Raising a lower bound a few operators at a time: 3 electrons in 4 orbitals of Be₂⁺ at 2.95 Å

Be₂⁺, with its nuclei 2.95 Å apart along z. We keep 3 electrons in 4 delocalized ROHF/cc-pVTZ orbitals of the doublet, named by their main parts, and freeze the other 4. Filled in the mean field: 1 = σ(Be1–Be2). Half filled: 2 = σ*(Be1–Be2). Empty: 3 = p(Be1) − p(Be2), 4 = p(Be1) + p(Be2).

Let a_p and b_p remove an up and a down electron from orbital p, and E_pq = a_p†a_q + b_p†b_q. Then H = Σ h_pq E_pq + ½ Σ (pq|rs) (E_pq E_rs − δ_qr E_ps) is defined by these rounded integrals, with h_pq = h_qp and (pq|rs) = (qp|rs) = (rs|pq). Any others are set to zero. That can drop small repulsion integrals, apart from their mean field, which we add to h. With that and the rounding, this H is only a model of the active space. Energies are in millihartree.
h11 = −1095, h22 = −956, h33 = −874, h44 = −803, h13 = −73, h24 = −58
(11|11) = 310, (11|22) = 264, (11|33) = 264, (11|44) = 302, (22|22) = 268, (22|33) = 262, (22|44) = 272, (33|33) = 271, (33|44) = 277, (44|44) = 314
(12|12) = 78, (13|13) = 43, (14|14) = 42, (23|23) = 67, (24|24) = 38, (34|34) = 82
(11|13) = 46, (11|24) = 44, (22|24) = 6, (33|13) = 5, (44|13) = 33, (44|24) = 31
(12|14) = 29, (12|23) = −54, (12|34) = 73, (13|24) = 36, (14|23) = 9, (14|34) = 22, (23|34) = −60

E₀ is the lowest energy of this finite-basis H for 3 electrons with total spin 1/2. ⟨H⟩ is linear in the moments γ_pq = ⟨E_pq⟩ and Γ(pq|rs) = ⟨E_pq E_rs⟩ − δ_qr γ_ps, the spin-free one- and two-electron reduced density matrices (RDMs). As H is real, we can take the state to be real, with γ_pq = γ_qp and Γ(pq|rs) = Γ(rs|pq) = Γ(qp|sr). Minimizing ⟨H⟩ over all values of the moments that meet a chosen set of necessary conditions is a semidefinite program, and gives a lower bound (the variational 2-RDM method, or bootstrap).

Our operators are the excitations E_pq, the triplet excitations M_pq = √6 b_p†a_q, the singlet pairs S_pq = b_q a_p + b_p a_q, the triplet pairs T_pq = √6 a_q a_p, the hole pairs S† and T†, and c_p = √2 a_p and c†. The square roots only clear fractions. Averaging a state over all directions of its spin leaves γ and Γ unchanged, so we always do so, for trial states too. Then γ and Γ determine the averages of our operators' products. Normal ordering gives
⟨E_pq†E_rs⟩ = δ_pr γ_qs + Γ(qp|rs)
⟨M_pq†M_rs⟩ = 3δ_pr γ_qs − Γ(qp|rs) − 2Γ(qs|rp)
⟨S_pq†S_rs⟩ = Γ(pr|qs) + Γ(ps|qr)
⟨T_pq†T_rs⟩ = Γ(pr|qs) − Γ(ps|qr)
For holes, add 2δ_pq w_rs + 2δ_rs w_pq − δ_ps w_rq − δ_rq w_ps to each Γ(pq|rs), where w = δ − γ.

The N-representability conditions that we impose are:
- Sum rules, two for the number of electrons and one for the total spin: R = Σ γ_pp − 3, R_pq = Σ_r Γ(pq|rr) − 2γ_pq and V = Σ Γ(pq|qp) are zero.
- Box bounds: 0 ≤ γ_pp ≤ 2, 0 ≤ Γ(pp|qq) ≤ 4, and any other γ is within ±1 and Γ within ±2.
- ⟨A†A⟩ ≥ 0 for each single operator A above.
- The square O†O has ⟨O†O⟩ ≥ 0 for every real combination O of the operators in a chosen basis, so that their moment matrix ⟨A†B⟩ is positive semidefinite. It has a block for each type of operator, and the constant 1 counts as type E. Complete blocks give the P (S, T), Q (S†, T†) and G (E, M) conditions.

This H is small enough to diagonalize, so we do that first. To make a trial state, we take the main kets of the exact lowest state, and optimize and round their amplitudes. This trial state, which we don't normalize, gives an upper bound. In its kets, pq creates the singlet pair a_p†b_q† + a_q†b_p†, pp creates a_p†b_p†, and a lone p creates a_p†.
ψ = 50|11 2⟩ − 7|33 2⟩ + 6|12 3⟩ − 5|11 4⟩ − 4|23 1⟩ − 3|44 2⟩ + 2|22 4⟩ + 2|34 1⟩
Its energy is U ≈ −2414.265, and its correlation energy, counted from its first ket, is 28. The orbitals hold 1.90, 0.99, 0.09 and 0.02 electrons. By the gap we mean U minus the lower bound, and by a gain or loss a rise or fall of the lower bound. We also solve with complete blocks beforehand, and use that bound and E₀ to judge our progress and decide when to stop.

We start with the operators that act only within orbitals {1, 3} or {2, 4}:
Complete blocks: c, c†
Block E: 1, E11, E13, E22, E24, E31, E33, E42, E44
Block M: M11, M13, M22, M24, M31, M33, M42, M44
Block S: all but S12, S14, S23 and S34
Block S†: all but S12†, S14†, S23† and S34†
Block T: T13, T24
Block T†: T13†, T24†
The bound is then −2559.0.

At each step we look for single operators or small groups that would rule out the current minimizer, and shortlist them, mainly by cheap estimates that use ψ. We try each candidate by solving again, and keep the one that raises the bound most per operator. Those that we show or work through are picked afterwards: the winner, and a sample that favours large gains and violations. Choices are made before rounding, and ties or very near ties are broken arbitrarily. Gains, losses and computed bounds follow from the rounded gaps, so a very small gain or loss shows as zero. Moments, matrix entries, weights and other diagnostics are each rounded from unrounded values, so they can disagree in the last digits, or show as zero when small. Numbers are computed in floating point unless they are called proved. Proved bounds are rounded outwards, and the windows between them come from the printed numbers, as do percentages. By the minimizer we mean the optimal moments, taken near their analytic centre if they aren't unique.

The dual solution is a certificate: it writes ⟨H⟩ as the bound plus nonnegative terms, such as weighted squares. A term's slack is its value in ψ, so the slacks add up to the gap and show where the bound, or ψ, falls short. In a tight certificate, an operator's square can therefore have a large weight only if the operator nearly annihilates ψ. A certificate's split into squares isn't unique, so squares that we quote in different places can come from different splits. If a square averages to −v at the minimizer, forcing it up to zero should raise the bound by about kv²/2, where k is its stiffness. A new operator often gains more than that, since it allows other squares too. One extra solve gives the stiffness of every square: 1/k = gᵀ(∇²Φ)⁻¹g, where g is the gradient of that average with respect to the independent moments, and Φ = −μ Σ log det is the interior-point solver's barrier, summed over the blocks and scalar inequalities, at the central path's point with μ = gap/200.

Step 1. The gap is 144.7. We try 22 candidates, and show 8.
Slack in each block or other part of the certificate, leaving out any that rounds to zero: single operators 6, E 39, M 42, S 54, T 4.
Terms with most slack, taking at most one from each block: the square of S22 + 0.96 S24 + 0.92 S11 − 0.35 S13 + … with weight 20 has 53; the square of E24 + 0.71 E31 − 0.16 E44 + 0.18 + … with weight 44 has 39.
The off-diagonal moments that lower the minimizer's energy most, relative to ψ, are Γ(12|43) = −0.82 (−0.04 in ψ; coefficient 146 in ⟨H⟩, counting every term with this moment), Γ(23|34) = 0.48 (−0.01 in ψ; coefficient −120 in ⟨H⟩) and Γ(13|24) = −0.77 (−0.04 in ψ; coefficient 72 in ⟨H⟩).
add | lowest eigenvector of the enlarged matrix | eigenvalue −v | eigenvector's square in ψ | k | kv²/2 | gain
E21, E23, E43 | 0.6 E21 − 0.6 E23 + 0.5 E43 | −1.0 | 0.22 | 150 | 75 | 31.3
M14, M21, M32 | 0.7 M14 − 0.5 M32 − 0.4 M21 | −0.50 | 1.2 | 80 | 10 | 6.6
M14, M23, M32 | 0.7 M14 − 0.6 M32 − 0.3 M23 | −0.28 | 1.1 | 72 | 2.8 | 1.1
S12, S23, S34 | 0.6 S12 + 0.6 S34 − 0.5 S23 | −0.95 | 0.18 | 320 | 144 | 64.8
S12, S34 | 0.8 S34 + 0.7 S12 | −0.64 | 0.37 | 140 | 29 | 18.7
S12†, S23†, S34† | 0.7 S12† − 0.5 S23† + 0.5 S34† | −0.55 | 0.51 | 240 | 36 | 20.3
T14, T23 | 0.8 T14 + 0.6 T23 | −0.69 | 0.009 | 46 | 11 | 7.4
T14, T23, T34 | 0.7 T14 + 0.6 T23 − 0.5 T34 | −1.1 | 0.01 | 51 | 31 | 30.1
We keep S12, S23 and S34. To see why S23 and S12 go together, note that S23|23 1⟩ = −2 S12|11 2⟩ and S23|12 3⟩ = S12|11 2⟩. In ψ, |23 1⟩, |12 3⟩ and |11 2⟩ have amplitudes −4, 6 and 50, so they cancel in S23 − 0.28 S12. Its square averages to 0.0023 in ψ, against 0.089 for S23 alone. The new certificate has S12 in the square of S23 − 0.66 S12 − 0.64 S34, with weight 64, and its cross terms with S12 supply −84 of the coefficient −108 of Γ(12|23) in ⟨H⟩.

Step 2. The gap is 79.9. We try 18 candidates, and show 8.
(a) The minimizer has Γ(24|33) = −0.39 (−0.01 in ψ; coefficient 0 in ⟨H⟩), Γ(23|34) = 0.35 (−0.01 in ψ; coefficient −120 in ⟨H⟩), Γ(22|33) = 0.23, Γ(23|32) = −0.16, Γ(33|44) = 0.22 and Γ(34|43) = −0.08. For O = T34 − 0.9 T23,
⟨O†O⟩ = [Γ(33|44) − Γ(34|43)] + 0.81[Γ(22|33) − Γ(23|32)] − 1.8[Γ(23|34) − Γ(24|33)] = 0.30 + 0.32 − 1.33 = −0.71, against 0.075 in ψ.
Adding T23 and T34 would give the enlarged matrix the lowest eigenvalue −0.39, whose eigenvector's square has stiffness 130, which suggests a gain of 10. They gain 5.4, though neither helps alone.
(b) The minimizer has Γ(12|43) = −0.65 (−0.04 in ψ; coefficient 146 in ⟨H⟩), Γ(11|44) = 0.15, Γ(13|42) = 0.19 and Γ(14|41) = −0.15. For O = S14 + 0.9 S23,
⟨O†O⟩ = [Γ(11|44) + Γ(14|41)] + 0.81[Γ(22|33) + Γ(23|32)] + 1.8[Γ(12|43) + Γ(13|42)] = 0.00 + 0.06 − 0.83 = −0.77, against 0.028 in ψ.
Adding S14 would give eigenvalue −0.43 and stiffness 220, so we expect 20. It gains 14.1.
(c) The minimizer has Γ(12|43) = −0.65 (−0.04 in ψ; coefficient 146 in ⟨H⟩) and Γ(13|44) = 0.45 (0.00 in ψ; coefficient 66 in ⟨H⟩). For A = T14, B = T34 and C = T23,
⟨A†A⟩ = Γ(11|44) − Γ(14|41) = 0.29
⟨A†B⟩ = Γ(13|44) − Γ(14|43) = 0.79, ⟨B†B⟩ = Γ(33|44) − Γ(34|43) = 0.30
⟨A†C⟩ = Γ(12|43) − Γ(13|42) = −0.83, ⟨B†C⟩ = Γ(23|34) − Γ(24|33) = 0.74, ⟨C†C⟩ = Γ(22|33) − Γ(23|32) = 0.39
So O = A − B + 0.9C has ⟨O†O⟩ = −3.5, against 0.02 in ψ.
Adding T14, T23 and T34 would give eigenvalue −1.3 and stiffness 57, so we expect 48. They gain 24.9, though none of them helps alone.
Gains from other candidates: E12, E14 and E34 → 28.4; E12 and E21 → 3.4; M14, M34 and M43 → 3.2; M34 and M43 → 0.7; T12, T14 and T34 → 14.5.
We keep S14, which takes a singlet pair from σ(Be1–Be2) and p(Be1) + p(Be2). Since S14 takes an electron from the nearly empty p(Be1) + p(Be2), it nearly annihilates ψ, and its square averages to only 0.011 there. The new certificate has S14 in the square of S14 + 0.81 S23 − 0.16 S34 − 0.14 S12, with weight 34, and its cross terms with S14 supply 56 of the coefficient 146 of Γ(12|43) in ⟨H⟩.

Step 3. The gap is 65.8. We try 15 candidates, and show 9.
Terms with most slack: the square of M24 − 0.9 M11 + 0.62 M22 + 0.32 M13 + … with weight 16 has 17; the square of S24 + 0.42 S22 + 0.35 S11 + 0.33 S44 + … with weight 44 has 16; the square of E24 − 0.54 E11 − 0.51 E44 + 0.95 + … with weight 34 has 9.
(a) The minimizer has Γ(12|43) = −0.38 (−0.04 in ψ; coefficient 146 in ⟨H⟩), Γ(12|41) = −0.26 (0.09 in ψ; coefficient 58 in ⟨H⟩), Γ(14|43) = −0.29 (0.00 in ψ; coefficient 44 in ⟨H⟩), γ22 = 0.97, γ24 = −0.12, γ44 = 0.27, Γ(12|21) = −0.97, Γ(14|41) = −0.04 and Γ(34|43) = −0.15. For O = E12 + 0.8 E34 + 0.7 E14,
⟨O†O⟩ = [γ22 + Γ(12|21)] + 0.64[γ44 + Γ(34|43)] + 0.49[γ44 + Γ(14|41)] + 1.6Γ(12|43) + 1.4[γ24 + Γ(12|41)] + 1.12Γ(14|43) = 0.00 + 0.08 + 0.11 − 0.61 − 0.53 − 0.32 = −1.27, against 0.06 in ψ.
Adding E12, E14 and E34 would give eigenvalue −0.60 and stiffness 190, so we expect 34. They gain 21.8, though none of them helps alone.
(b) For O = E12 + 0.7 E14,
⟨O†O⟩ = [γ22 + Γ(12|21)] + 0.49[γ44 + Γ(14|41)] + 1.4[γ24 + Γ(12|41)] = 0.00 + 0.11 − 0.53 = −0.42, against 0.11 in ψ.
Adding E12 and E14 would give eigenvalue −0.28 and stiffness 330, so we expect 13. They gain 9.0, though neither helps alone.
(c) The minimizer has Γ(12|43) = −0.38 (−0.04 in ψ; coefficient 146 in ⟨H⟩) and Γ(13|44) = 0.31 (0.00 in ψ; coefficient 66 in ⟨H⟩). For A = T14, B = T23 and C = T34,
⟨A†A⟩ = Γ(11|44) − Γ(14|41) = 0.17
⟨A†B⟩ = Γ(12|43) − Γ(13|42) = −0.62, ⟨B†B⟩ = Γ(22|33) − Γ(23|32) = 0.13
⟨A†C⟩ = Γ(13|44) − Γ(14|43) = 0.60, ⟨B†C⟩ = Γ(23|34) − Γ(24|33) = 0.55, ⟨C†C⟩ = Γ(33|44) − Γ(34|43) = 0.30
So O = A + B − 0.9C has ⟨O†O⟩ = −2.8, against 0.03 in ψ.
Adding T14, T23 and T34 would give eigenvalue −1.0 and stiffness 79, so we expect 40. They gain 24.2, though none of them helps alone.
Gains from other candidates: E12, E14 and E32 → 22.7; E12 and E21 → 3.9; T12, T23 and T34 → 19.5; T14 and T23 → 5.7; T14 and T34 → 8.9; T23 and T34 → 6.0.
We keep T14, T23 and T34.

Step 4. The gap is 41.6. We try 10 candidates.
Slack by part: single operators 4.3, E 8.2, M 9.1, S 13.5, S† 2.3, T 4.2.
Off the diagonal, the energy is lowered most by Γ(13|24) = −0.53 (−0.04 in ψ; coefficient 72 in ⟨H⟩), Γ(12|43) = −0.14 (−0.04 in ψ; coefficient 146 in ⟨H⟩), Γ(12|23) = 0.45 (0.33 in ψ; coefficient −108 in ⟨H⟩) and Γ(12|12) = −0.17 (−0.01 in ψ; coefficient 78 in ⟨H⟩).
As a check, we then solve for each operator not yet in block T, with these gains: T12 → 7.2.
The best of these is also the best of our candidates. We keep T12, which takes a triplet pair from σ(Be1–Be2) and σ*(Be1–Be2). Note that T23|12 3⟩ = T12|11 2⟩. These kets have amplitudes 6 and 50 in ψ, so they cancel in T23 − 0.12 T12. Its square averages to 0.046 in ψ, against 0.093 for T23 alone. The new certificate has T12 in the square of T34 − T23 − 0.71 T14 + 0.3 T12, with weight 17.

Step 5. The gap is 34.4. We try 12 candidates, and show 7.
The minimizer has Γ(11|22) = 1.65 (1.88 in ψ) and Γ(12|21) = −0.97 (−0.87 in ψ; coefficient 78 in ⟨H⟩). For A = S12† and B = S14†,
⟨A†A⟩ = 2 − γ11 − γ22 + Γ(11|22) + Γ(12|21) = 0
⟨A†B⟩ = −γ24 + Γ(11|24) + Γ(12|41) = −0.068, ⟨B†B⟩ = 2 − γ11 − γ44 + Γ(11|44) + Γ(14|41) = 0.23
So O = A + 0.3B has ⟨O†O⟩ = −0.020, against 0.12 in ψ.
Adding S12† and S14† would give eigenvalue −0.019 and stiffness 1800, so we expect 0.3. They gain 0.5, though neither helps alone.
Other candidates:
add | eigenvector | −v | in ψ | k | kv²/2 | gain
E12, E14, E21, E32 | 0.8 E12 + 0.5 E14 − 0.4 E32 + 0.2 E21 | −0.27 | 0.076 | 520 | 19 | 15.8
E12, E21 | E12 + 0.2 E21 | −0.030 | 0.15 | 540 | 0.2 | 0.6
E12, E21, E32 | 0.9 E12 − 0.3 E32 + 0.2 E21 | −0.19 | 0.033 | 240 | 4.3 | 4.9
E12, E32 | 0.9 E12 − 0.3 E32 | −0.17 | 0.009 | 190 | 2.7 | 2.8
M14, M21, M23, M34 | 0.7 M23 − 0.6 M14 + 0.3 M34 + 0.2 M21 | −0.061 | 0.074 | 140 | 0.3 | 0.3
S12†, S23† | 0.9 S12† − 0.3 S23† | −0.14 | 0.012 | 770 | 7.5 | 5.6
We keep E12, E14, E21 and E32.

Step 6. The gap is 18.60. We try 9 candidates, and show 5.
Terms with most slack: the square of E12 + 0.99 E14 − 0.4 E32 + 0.39 E21 with weight 49 has 7.5; the square of T24 + 0.7 T13 with weight 46 has 4.2.
(a) The minimizer has Γ(14|32) = 0.11 (−0.01 in ψ; coefficient 18 in ⟨H⟩) and Γ(12|14) = −0.19 (−0.04 in ψ; coefficient 58 in ⟨H⟩). For A = E14, B = E23 and C = E21,
⟨A†A⟩ = γ44 + Γ(14|41) = 0.06
⟨A†B⟩ = Γ(14|32) = 0.11, ⟨B†B⟩ = γ33 + Γ(23|32) = 0.21
⟨A†C⟩ = Γ(12|14) = −0.19, ⟨B†C⟩ = γ13 + Γ(12|23) = 0.35, ⟨C†C⟩ = γ11 + Γ(12|21) = 0.92
So O = A − 0.8B + 0.5C has ⟨O†O⟩ = −0.22, against 0.056 in ψ.
Adding E23 would give eigenvalue −0.15 and stiffness 920, so we expect 10. It gains 9.97.
(b) The minimizer has Γ(12|34) = −0.10 (0.01 in ψ; coefficient 146 in ⟨H⟩) and Γ(12|14) = −0.19 (−0.04 in ψ; coefficient 58 in ⟨H⟩). For A = M14, B = M23 and C = M21,
⟨A†A⟩ = 3γ44 − 2Γ(11|44) − Γ(14|41) = 0.19
⟨A†B⟩ = −2Γ(12|34) − Γ(14|32) = 0.091, ⟨B†B⟩ = 3γ33 − 2Γ(22|33) − Γ(23|32) = 0.21
⟨A†C⟩ = −3Γ(12|14) = 0.58, ⟨B†C⟩ = 3γ13 − Γ(12|23) − 2Γ(13|22) = −0.38, ⟨C†C⟩ = 3γ11 − 2Γ(11|22) − Γ(12|21) = 2.93
So O = A − 0.8B − 0.3C has ⟨O†O⟩ = −0.088, against 0.11 in ψ.
Adding M14, M21 and M23 would give eigenvalue −0.050 and stiffness 200, so we expect 0.25. They gain 0.35, though none of them helps alone.
(c) The minimizer has Γ(11|22) = 1.58 (1.88 in ψ). For A = S12† and B = S23†,
⟨A†A⟩ = 2 − γ11 − γ22 + Γ(11|22) + Γ(12|21) = 0
⟨A†B⟩ = −γ13 + Γ(12|23) + Γ(13|22) = 0.36, ⟨B†B⟩ = 2 − γ22 − γ33 + Γ(22|33) + Γ(23|32) = 1.00
So O = A − 0.3B has ⟨O†O⟩ = −0.13, against 0.014 in ψ.
Adding S12† and S23† would give eigenvalue −0.12 and stiffness 330, so we expect 2.4. They gain 1.82, though neither helps alone.
Gains from other candidates: E34 → 1.40; E41 → 2.80.
We keep E23, which moves an electron from p(Be1) − p(Be2) to σ*(Be1–Be2). Note that E23|23 1⟩ = −2 E21|11 2⟩ and E23|12 3⟩ = E21|11 2⟩. In ψ, |23 1⟩, |12 3⟩ and |11 2⟩ have amplitudes −4, 6 and 50, so they cancel in E23 − 0.28 E21. Its square averages to 0.0048 in ψ, against 0.092 for E23 alone. The new certificate has E23 in the square of E14 − 0.68 E23 + 0.6 E12 + 0.36 E21 + …, with weight 64, and its cross terms with E23 supply −31 of the coefficient −108 of Γ(12|23) in ⟨H⟩.

Step 7. The gap is 8.63. We try 8 candidates, and show 6.
Slack by part: E 4.3, M 0.7, S 1.2, S† 0.7, T 1.7.
Terms with most slack: the square of E12 + 0.66 E14 − 0.43 E23 + 0.29 E21 + … with weight 77 has 2.4; the square of T24 + 0.4 T13 with weight 26 has 1.1; the square of S44 + 0.73 S24 + 0.72 S13 + 0.22 S33 + … with weight 40 has 1.0.
(a) The minimizer has Γ(11|22) = 1.78 (1.88 in ψ) and Γ(12|21) = −0.95 (−0.87 in ψ; coefficient 78 in ⟨H⟩). For A = S12† and B = S23†,
⟨A†A⟩ = 2 − γ11 − γ22 + Γ(11|22) + Γ(12|21) = 0.002
⟨A†B⟩ = −γ13 + Γ(12|23) + Γ(13|22) = 0.19, ⟨B†B⟩ = 2 − γ22 − γ33 + Γ(22|33) + Γ(23|32) = 0.96
So O = A − 0.2B has ⟨O†O⟩ = −0.036, against 0.028 in ψ.
Adding S12† and S23† would give eigenvalue −0.036 and stiffness 340, so we expect 0.22. They gain 0.09, though neither helps alone.
(b) The minimizer has Γ(12|21) = −0.948 (−0.87 in ψ; coefficient 78 in ⟨H⟩), γ22 = 0.998, γ24 = −0.044, γ44 = 0.059, Γ(12|23) = 0.202, Γ(12|43) = −0.051, Γ(23|32) = −0.04, Γ(23|34) = −0.007 and Γ(34|43) = −0.010. For O = E12 + 0.6 E34 − 0.2 E32,
⟨O†O⟩ = [γ22 + Γ(12|21)] + 0.36[γ44 + Γ(34|43)] + 0.04[γ22 + Γ(23|32)] + 1.2Γ(12|43) − 0.4Γ(12|23) − 0.24[γ24 + Γ(23|34)] = 0.050 + 0.018 + 0.038 − 0.061 − 0.081 + 0.012 = −0.024, against 0.013 in ψ.
Adding E34 would give eigenvalue −0.032 and stiffness 2100, so we expect 1.1. It gains 2.28.
(c) The minimizer has Γ(12|21) = −0.95 (−0.87 in ψ; coefficient 78 in ⟨H⟩). For A = E12, B = E34 and C = E41,
⟨A†A⟩ = γ22 + Γ(12|21) = 0.049
⟨A†B⟩ = Γ(12|43) = −0.0506, ⟨B†B⟩ = γ44 + Γ(34|43) = 0.049
⟨A†C⟩ = Γ(12|14) = −0.143, ⟨B†C⟩ = Γ(14|34) = 0.002, ⟨C†C⟩ = γ11 + Γ(14|41) = 1.82
So O = A + 0.9B + 0.1C has ⟨O†O⟩ = −0.012, against 0.076 in ψ.
Adding E34 and E41 would give eigenvalue −0.050 and stiffness 1900, so we expect 2.4. They gain 4.39, and separately they gain 2.28 and 2.50.
Gains from other candidates: E41 → 2.50; E43 → 0.63; S12†, S23† and S34† → 0.15.
We keep E41, which moves an electron from σ(Be1–Be2) to p(Be1) + p(Be2). Note that E14|44 2⟩ = E41|11 2⟩. These kets have amplitudes −3 and 50 in ψ, so they cancel in E14 + 0.06 E41. Its square averages to 0.0031 in ψ, against 0.0095 for E14 alone. The new certificate has E41 in the square of E12 + 0.87 E14 − 0.64 E23 + 0.11 E41 + …, with weight 63, and its cross terms with E41 supply 12 of the coefficient 42 of Γ(14|14) in ⟨H⟩.

Step 8. The gap is 6.13. We try 5 candidates, and show 4.
Slack by part: E 3.1, M 0.7, S 0.5, S† 0.4, T 1.4.
Terms with most slack: the square of E12 + 0.56 E14 − 0.44 E23 − 0.27 E32 + … with weight 79 has 2.1; the square of T24 + 0.33 T13 with weight 29 has 1.0.
(a) The minimizer has Γ(12|21) = −0.93 (−0.87 in ψ; coefficient 78 in ⟨H⟩). For A = E12, B = E43, C = E32 and D = E21,
⟨A†A⟩ = γ22 + Γ(12|21) = 0.0710
⟨A†B⟩ = Γ(12|34) = −0.0216, ⟨B†B⟩ = γ33 + Γ(34|43) = 0.123
⟨A†C⟩ = Γ(12|23) = 0.2361, ⟨B†C⟩ = Γ(23|43) = 0.021, ⟨C†C⟩ = γ22 + Γ(23|32) = 0.965
⟨A†D⟩ = Γ(12|12) = −0.0842, ⟨B†D⟩ = Γ(12|43) = −0.056, ⟨C†D⟩ = Γ(12|32) = −0.014, ⟨D†D⟩ = γ11 + Γ(12|21) = 0.89
So O = A + 0.3B − 0.25C + 0.1D has ⟨O†O⟩ = −0.0024, against 0.034 in ψ.
Adding E43 would give eigenvalue −0.0093 and stiffness 2900, so we expect 0.13. It gains 0.57.
(b) The minimizer has Γ(12|21) = −0.934 (−0.87 in ψ; coefficient 78 in ⟨H⟩), Γ(12|43) = −0.056 (−0.039 in ψ; coefficient 146 in ⟨H⟩), γ22 = 1.004, γ24 = −0.055, γ44 = 0.045, Γ(12|23) = 0.236, Γ(23|32) = −0.04, Γ(23|34) = −0.004 and Γ(34|43) = 0.002. For O = E12 + 0.7 E34 − 0.2 E32,
⟨O†O⟩ = [γ22 + Γ(12|21)] + 0.49[γ44 + Γ(34|43)] + 0.04[γ22 + Γ(23|32)] + 1.4Γ(12|43) − 0.4Γ(12|23) − 0.28[γ24 + Γ(23|34)] = 0.070 + 0.023 + 0.039 − 0.078 − 0.094 + 0.017 = −0.023, against 0.013 in ψ.
Adding E34 would give eigenvalue −0.031 and stiffness 1500, so we expect 0.72. It gains 1.89.
Gains from other candidates: S12† and S23† → 0.12; S12†, S23† and S34† → 0.20.
We keep E34, which moves an electron from p(Be1) + p(Be2) to p(Be1) − p(Be2). Since E34 takes an electron from the nearly empty p(Be1) + p(Be2), it nearly annihilates ψ, and its square averages to only 0.023 there. The new certificate has E34 in the square of E12 + 0.6 E34 − 0.59 E23 + 0.57 E14 + …, with weight 81, and its cross terms with E34 supply 97 of the coefficient 146 of Γ(12|43) in ⟨H⟩.

With 15 operators added, the bound is −2418.51 and the gap is 4.24. We stop here, because little is left to gain in this way.

To judge what completing one block would gain, we can add up kv²/2 over the negative eigenvectors that it would have at the last minimizer:
block | lowest eigenvalue | Σ kv²/2 | gain
E | −0.0025 | 0.02 | 0.06
M | −0.011 | 0.07 | 0.08
S† | −0.046 | 0.28 | 0.23
T† | 0.17 | 0 | 0.00
Completing every block, which gives all of P, Q and G, would leave a gap of 3.81. Adding the T1 and T2 conditions as well, ⟨O†O + OO†⟩ ≥ 0 for every cubic O, would leave 0.593.

For a proof in whole numbers, we take the conditions that we chose, and leave out operators or split blocks wherever that loses little. We then search for whole numbers near their sum-of-squares certificate for 40⟨H⟩, by lattice reduction and simulated annealing, having found nothing good enough for 10⟨H⟩ or 20⟨H⟩. Each Gram matrix Z below is given by its lower triangle. It is positive semidefinite, since in Gaussian elimination every pivot is positive, and so Σ Z_AB ⟨A†B⟩ ≥ 0.

E24: 940
E13: 892 858
1: −817 −779 726
E11: 473 451 −419 242
E33: 417 396 −369 213 190
E31: 218 209 −190 110 97 51
E42: 166 160 −145 84 74 39 30
Pivots: 940, 12, 15, 0.07, 2.1, 0.003, 0.05

E12: 3486
E14: 1323 2307
E23: −1621 −1698 1424
E34: 2049 1225 −1218 1321
E21: 680 697 −585 507 241
E32: −754 −368 400 −463 −167 167
E41: 261 242 −208 188 86 −63 31
Pivots: 3486, 1805, 21, 5.3, 0.08, 0.01, 0.004

M24: 404
M13: 328 309
M44: 208 165 112
M22: 90 79 46 21
M31: −46 −43 −23 −11 6
Pivots: 404, 43, 4.6, 0.12, 0.002

S24: 2618
S13: 2267 1983
S44: 310 335 1696
S33: −591 −551 816 1173
S22: −367 −328 273 417 162
S11: 101 87 270 197 59 56
Pivots: 2618, 20, 1437, 243, 1.9, 0.10

S34: 3472
S23: −1836 2122
S14: 320 1182 1637
S12: 930 −689 −145 283
Pivots: 3472, 1151, 21, 0.08

S11†: 459
S22†: 381 320
S13†: 172 142 65
S33†: 64 53 24 9
S44†: 29 24 11 4 2
Pivots: 459, 3.7, 0.39, 0.07, 0.10

T14: 1419
T34: 381 637
T23: 345 −101 157
T12: 104 86 4 14
Pivots: 1419, 535, 3.0, 0.05

T24: 604
T13: 146 46
Pivots: 604, 11

Sum rules: −30912 R + 5366 R11 + 1522 R13 + 4897 R22 + 2488 R24 + 3304 R33 + 3658 R44 − 438 V
Subtract the averages of all these from 40⟨H⟩. For example, these coefficients of 40⟨H⟩ split as follows:
γ24: −4640 = −204 (E) + 540 (M) − 4976 (sum rules)
Γ(11|24): 3520 = 1114 (E) − 290 (S) + 208 (T) + 2488 (sum rules)
Γ(12|21): 3120 = 3727 (E) + 283 (S) − 14 (T) − 876 (sum rules)
Γ(12|23): −4320 = −2678 (E) − 272 (M) − 1378 (S) + 8 (T)
Γ(12|43): 5840 = 4098 (E) − 1312 (M) + 2364 (S) + 690 (T)
Γ(13|13): 1720 = 418 (E) + 258 (M) + 788 (S) + 256 (S†)
The remainder is −96752 + 3Γ(22|44) + 9Γ(33|44), which by the box bounds is at least −96752.
So E₀ ≥ −96752/40. The computed bound was −2418.51, so this shorter proof gives up 0.29.

With the trial state, we have proved −2418.80 ≤ E₀ ≤ −2414.26, a window of 4.54, or 16% of ψ's correlation energy. Our earlier diagonalization gave E₀ ≈ −2414.69, so the lower bound is off by 4.11 and the upper by 0.43.